Whole electrons as constraints: LiNH as the N–H bond stretches, (5e, 7o)

The model geometry is linear, with these bond lengths in Å: Li–N 1.68; N–H 1.02. From there N–H is set to r = 1.02, 2, 2.6 and 3.3 Å, the pieces moving rigidly. At each point H is the Coulomb Hamiltonian of 5 electrons in the 7 active orbitals of a ²B₁ CASSCF/def2-TZVP solution, with 3 inner orbitals (3 a₁) kept full. This finite model is defined by its integrals in double precision, and its lower bounds say nothing about the continuum.

The active orbitals are rotated to diagonalize their Löwdin population on one side of the bond, A (Li and N), assigned to A if that exceeds ½, and made natural within each side. At 3.3 Å, A has orbitals 1, 2, 3, 4, 5 and 6 of these (C2v labels), where outer means beyond the valence shells:
1 (b₂): N 2pπ
2 (a₁): N 2pσ
3 (b₁): N 2pπ
4 (b₂): partly outer N pπ
5 (b₁): partly outer N pπ
6 (a₁): outer N pσ
7 (a₁): H 1sσ

E(r) is H's lowest doublet eigenvalue, in millihartree (mEh) from −62.514 hartree, and the stretching energy is E(3.3 Å) − E(1.02 Å). Do the density-matrix lower bounds share out fractions of an electron, and what does it buy to forbid that?

Energy bounds are rounded outwards (lower ones down, upper ones up). The gaps and percentages that follow come from the printed numbers.

⟨H⟩ is linear in the one- and two-electron density matrices (the moments), so its minimum under conditions that every state obeys is a lower bound, here certified in interval arithmetic. The minimizing moments are called the optimum. With annihilators a, occupations n = a†a and their total N, ⟨B†B⟩ ≥ 0 for any linear combination B of monomials aa (D), a†a† (Q) or a†a (G). For aaa (T1) or a†aa (T2), the three-electron terms cancel in ⟨B†B + BB†⟩ ≥ 0. With S_z = S = 1/2, the sum rules are ⟨X(N↑ − 3)⟩ = ⟨X(N↓ − 2)⟩ = ⟨XS₊⟩ = 0 for X = 1 or a†a.

A count K, meaning a sum of occupations with integer coefficients, has integer eigenvalues, so ⟨(K − j)(K − j − 1)⟩ ≥ 0 for every whole j. This cut is linear in the moments. It says that if ⟨K⟩ has the fractional part f, then K's variance is at least f(1 − f), where G only asks for 0.

Full CI gives a numerically exact trial state Ψ, and a stretching energy of 154.621 mEh. Each lower bound below is followed by its gap to the trial energy, as a share of that. N_A counts the active electrons on A, and is listed by its mean and variance (rounded and uncertified).
r | E ≤ | N_A in Ψ | E ≥ by DQG | its N_A | E ≥ by DQG+T1+T2 | its N_A
1.02 Å | 0.174 | 4.086, 0.416 | −4.58 (3.1%) | 4.086, 0.409 | 0.008 (0.11%) | 4.086, 0.416
2 Å | 130.597 | 4.038, 0.145 | 122.66 (5.1%) | 4.031, 0.143 | 130.308 (0.19%) | 4.038, 0.145
2.6 Å | 151.338 | 4.003, 0.030 | 143.26 (5.2%) | 3.998, 0.034 | 151.068 (0.17%) | 4.003, 0.030
3.3 Å | 154.795 | 4.000, 0.004 | 146.70 (5.2%) | 3.996, 0.007 | 154.535 (0.17%) | 4.000, 0.004
At 3.3 Å neither optimum clearly breaks the cut for N_A, but other counts can still be too sharp.

At 3.3 Å, Ψ has the leading weights |2110001⟩ 0.969, |0112001⟩ 0.0098, |1101101⟩ 0.0067, |1011011⟩ 0.0051 (digits are occupations), and the mean occupations 1.96, 0.99, 0.99, 0.04, 0.01, 0.01, 1.00. The DQG optimum has 1.75, 1.12, 1.06, 0.04, 0.01, 0.01, 1.00. A search over coefficients 0 and ±1 now adds, at first one at a time, cuts that are violated by over 0.001 (n with no arrow counts both spins). Each line describes the optimum under the cuts above it, only the first few are shown, and a sum marked ≈ was taken before rounding. From DQG, each line's cut is the best of up to six tried.

From DQG, where E ≥ 146.70:
K = n₁ + n₃ + n₄ + n₅↑ has the mean 2.858 and the variance 0.106, below 0.858×0.142 = 0.122 (in Ψ, 2.998 and 0.002). Imposing ⟨(K − 2)(K − 3)⟩ ≥ 0 gives E ≥ 146.80, with 1.2% of the gap closed.
K = n₁ + n₂ + n₄↑ + n₆↑ has the mean 2.908 and the variance 0.064, below 0.908×0.092 = 0.084 (in Ψ, 2.980 and 0.024). Imposing ⟨(K − 2)(K − 3)⟩ ≥ 0 gives E ≥ 146.83, with 1.6% of the gap closed so far.
K = n₁↓ + n₂↓ + n₃↓ − n₇↑ has the mean 0.9710 and the variance 0.0186, below 0.9710×0.0290 = 0.0282 (in Ψ, 0.9785 and 0.0254). Imposing ⟨K(K − 1)⟩ ≥ 0 gives E ≥ 147.06, with 4.4% of the gap closed so far.
K = n₁ + n₄ + n₇ has the mean 2.797 and the variance 0.149, below 0.797×0.203 = 0.162 (in Ψ, 3.000 and 0.005). Imposing ⟨(K − 2)(K − 3)⟩ ≥ 0 gives E ≥ 147.08, with 4.7% of the gap closed so far.

From DQG+T1+T2, where E ≥ 154.535:
K = n₂ + n₆ + n₇ has the mean 2.0071 and the variance 0.0056, below 0.0071×0.9929 = 0.0070 (in Ψ, 2.0003 and 0.0006). Imposing ⟨(K − 2)(K − 3)⟩ ≥ 0 gives E ≥ 154.543, with 3.1% of the gap closed.

At 2 Å, the orbitals are 1 [N 2pπ, b₂], 2 [N 2pσ, a₁], 3 [N 2pπ, b₁], 4 [partly outer N pπ, b₂], 5 [outer N pσ, a₁], 6 [partly outer N pπ, b₁] and 7 [H 1sσ, a₁], with the first 6 on A. Ψ has the leading weights |2110001⟩ 0.830, |2210000⟩ 0.080, |2010002⟩ 0.051, |2110100⟩ 0.0083, and the mean occupations 1.96, 1.02, 0.99, 0.04, 0.02, 0.01, 0.96. The DQG optimum has 1.77, 1.04, 1.14, 0.04, 0.02, 0.02, 0.97.

From DQG, where E ≥ 122.66:
K = n₁ + n₃ + n₄ + n₆↑ has the mean 1.774 + 1.138 + 0.038 + 0.012 ≈ 2.963 and, from its terms' variances and covariances, the variance 0.203 + 0.126 + 0.060 + 0.012 + 2(−0.118 − 0.057 − 0.007 − 0.008 − 0.012 + 0.006) ≈ 0.009, below 0.963×0.037 = 0.036 (in Ψ, 2.998 and 0.003). Imposing ⟨(K − 2)(K − 3)⟩ ≥ 0 gives E ≥ 123.30, with 8.1% of the gap closed.
K = n₃ + n₆ has the mean 1.150 and the variance 0.112, below 0.150×0.850 = 0.128 (in Ψ, 1.000 and 0.001). Imposing ⟨(K − 1)(K − 2)⟩ ≥ 0 gives E ≥ 123.34, with 8.6% of the gap closed so far.

The lower bounds after up to 16 such cuts each (at most 12 a round), with the share of each gap that the cut for N_A alone closes, and that all of them close (– if the search found none violated by over 0.001 at the start, or there was no gap):
r | DQG and cuts | N_A alone | all cuts | DQG+T1+T2 and cuts | N_A alone | all cuts
1.02 Å | −4.52 (3.0%) | – | 1.3% | 0.008 (0.11%) | – | –
2 Å | 123.38 (4.7%) | – | 9.1% | 130.308 (0.19%) | – | –
2.6 Å | 143.65 (5.0%) | – | 4.8% | 151.068 (0.17%) | – | –
3.3 Å | 147.13 (5.0%) | – | 5.3% | 154.543 (0.16%) | – | 3.1%

At 3.3 Å, DQG with cuts (11 s, the whole search included) is still looser than DQG+T1+T2 without (4.4 s). In this orbital space the stretching energy is at least 146.70 − 0.174 = 146.526 mEh by DQG, and at least 154.543 − 0.174 = 154.369 by DQG+T1+T2 and cuts.